Pairing of 36 active neutrons in orbits of a spherical Nilsson potential: quasi-spin bounds

Above a frozen core, the model keeps seven levels (0d3/2, 0f7/2, 1p3/2, 0f5/2, 1p1/2, 0g9/2, 1d5/2) at ε = 0, 4.8, 7.4, 8.1, 8.8, 11.8, 15.1 MeV, with room for Ω = 2, 4, 2, 3, 1, 5, 3 time-reversed pairs. All 36 neutrons are paired (seniority 0). With p_j pairs in level j, and S₊ = Σ S_j₊ creating a pair in any state,
H = 9.6 p₂ + 14.8 p₃ + 16.2 p₄ + 17.6 p₅ + 23.6 p₆ + 30.2 p₇ − G S₊S₋, G = 2 MeV.
Bound the lowest energy E in this sector.

Bounds are rounded outwards (lower ones down, upper ones up), and the terms that go into them to the safe side. Gaps come from the printed numbers, unless stated otherwise.

The levels are quasi-spins 1, 2, 1, 3/2, 1/2, 5/2, 3/2, with S_j₊S_j₋ = p_j(Ω_j − p_j + 1). The Fermi sea p = (2, 4, 2, 3, 1, 5, 1) gives E ≤ 282.4 − 2·(2·1 + 4·1 + 2·1 + 3·1 + 1·1 + 5·1 + 1·3) = 242.4. The total quasi-spin is ≤ 10, so its Casimir gives S₊S₋ ≤ 18·3 = 54 and E ≥ 282.4 − 2·54 = 174.4. The state φ that attains 54 fills each level to 9/10, and has energy (9/10)·342.8 − 108 ≤ 200.6.

Hole pairs as bosons. The full levels have Σ 2ε_jΩ_j = 342.8, and S₊S₋ = S₋S₊ + 16. Since Ω_j − p_j ≥ S_j₋S_j₊/Ω_j, Cauchy–Schwarz shows that each of the 2 missing pairs takes away at most z, for any z > 30.2 with G Σ Ω_j/(z − 2ε_j) ≤ 1. At z = 58.99 that sum is 2·(2/58.99 + 4/49.39 + 2/44.19 + 3/42.79 + 1/41.39 + 5/35.39 + 3/28.79) < 1, so E ≥ 342.8 − 32 − 2·58.99 ≥ 192.82.

Schur complement. The state φ draws 18 of 20 places without replacement, so its energy variance is (18·2/19)·[7424.72/20 − (342.8/20)²] ≤ 146.76. Orthogonal to φ the quasi-spin is ≤ 9, so S₊S₋ ≤ 17·2 and H ≥ 282.4 − 2·34 = 214.4. The lower root of (200.52 − E)(214.4 − E) = 146.76 gives E ≥ 193.49.

Two-level pieces. Write H as a sum of six pieces, each with one step of the spectrum and a share of G, so that E is at least the sum of their minima. With q pairs above level k, a piece is tridiagonal in q, for two quasi-spins that Perron–Frobenius makes maximal.
k | piece | quasi-spins | q | lowest ≥
1 | 9.6 q − 0.16 S₊S₋ | 1, 9 | 16 to 18 | 145.45
2 | 5.2 q − 0.34 S₊S₋ | 3, 7 | 12 to 14 | 45.99
3 | 1.4 q − 0.12 S₊S₋ | 4, 6 | 10 to 12 | 8.32
4 | 1.4 q − 0.14 S₊S₋ | 11/2, 9/2 | 7 to 9 | 3.45
5 | 6 q − 0.6 S₊S₋ | 6, 4 | 6 to 8 | 9.37
6 | 6.6 q − 0.64 S₊S₋ | 17/2, 3/2 | 1 to 3 | −17.88
Piece 1 has diagonal (145.6, 157.44, 169.92) and off-diagonal −0.16·(√68, 6). Shifted by −145.45, its pivots are 0.150, 0.385, 22 > 0.
Piece 2 has diagonal (48.12, 55.36, 63.96) and off-diagonal −0.34·(√156, √140). Shifted by −45.99, its pivots are 2.13, 0.904, 0.058 > 0.
Piece 3 has diagonal (9.44, 11.08, 13.2) and off-diagonal −0.12·(√176, √168). Shifted by −8.32, its pivots are 1.12, 0.497, 0.014 > 0.
Summing all six, E ≥ 194.70.

Barta. No off-diagonal element of H is positive, so E is at least the least local energy Hψ/ψ of any ψ > 0. With the amplitude Π x_j^p_j on each placement of the 18 pairs, Hψ/ψ = Σ 2ε_j p_j − G[18 + (Σ p_j/x_j)(Σ (Ω_j − p_j) x_j)]. For x = 1, 0.837, 0.749, 0.725, 0.702, 0.6, 0.488, the five lowest of the 27 fillings p and the highest are
(2, 4, 2, 3, 1, 3, 3): 295.6 − 2·(18 + 26.1592·1.2) ≥ 196.817
(2, 4, 1, 3, 0, 5, 3): 310.4 − 2·(18 + 26.7329·1.451) ≥ 196.821
(0, 4, 2, 3, 1, 5, 3): 342.8 − 2·(18 + 27.4926·2) ≥ 196.829
(2, 4, 2, 2, 0, 5, 3): 309 − 2·(18 + 26.6887·1.427) ≥ 196.830
(2, 4, 2, 3, 1, 5, 1): 282.4 − 2·(18 + 25.3942·0.976) ≥ 196.830
(1, 4, 2, 3, 1, 5, 2): 312.6 − 2·(18 + 26.4434·1.488) ≥ 197.904
So E ≥ 196.817.

The projected BCS state (S₁₊ + 0.83 S₂₊ + 0.74 S₃₊ + 0.72 S₄₊ + 0.7 S₅₊ + 0.59 S₆₊ + 0.49 S₇₊)¹⁸|0⟩/18! has a squared norm of about 0.000327, the t¹⁸ coefficient of (1 + t)² (1 + 0.6889 t)⁴ (1 + 0.5476 t)² (1 + 0.5184 t)³ (1 + 0.49 t) (1 + 0.3481 t)⁵ (1 + 0.2401 t)³. It has ⟨p⟩ ≈ 1.91, 3.74, 1.84, 2.74, 0.910, 4.38, 2.48 and, from unrounded values, Σ 2ε_j⟨p_j⟩ ≤ 301.7489 and ⟨S₊S₋⟩ ≥ 52.36177, so E ≤ 301.7489 − 2·52.36177 ≤ 197.026. Barta's least and greatest local energies Hψ/ψ for a converged ψ > 0 (27 components, 20 ms) give 197.022 ≤ E ≤ 197.023, with ⟨p⟩ ≈ 1.91, 3.74, 1.84, 2.74, 0.909, 4.39, 2.47. That upper bound is a gain of 45.377 MeV on the sea, of which this projected state misses 0.0066%.

The column G = 2 gives the gap from each lower bound above to 197.023, as a share of that gain. The other two use their own gains, and retuned, unrounded bounds.
method | G = 0.5 | G = 2 | G = 8 | time
Casimir | 461% | 50% | 10% | <1 ms
bosons | 49% | 9.3% | 6.5% | 0.2 s
Schur | 345% | 7.8% | 0.074% | <1 ms
two-level pieces | 74% | 5.1% | 0.30% | 0.2 s
Barta | 16% | 0.45% | 0.020% | 20 ms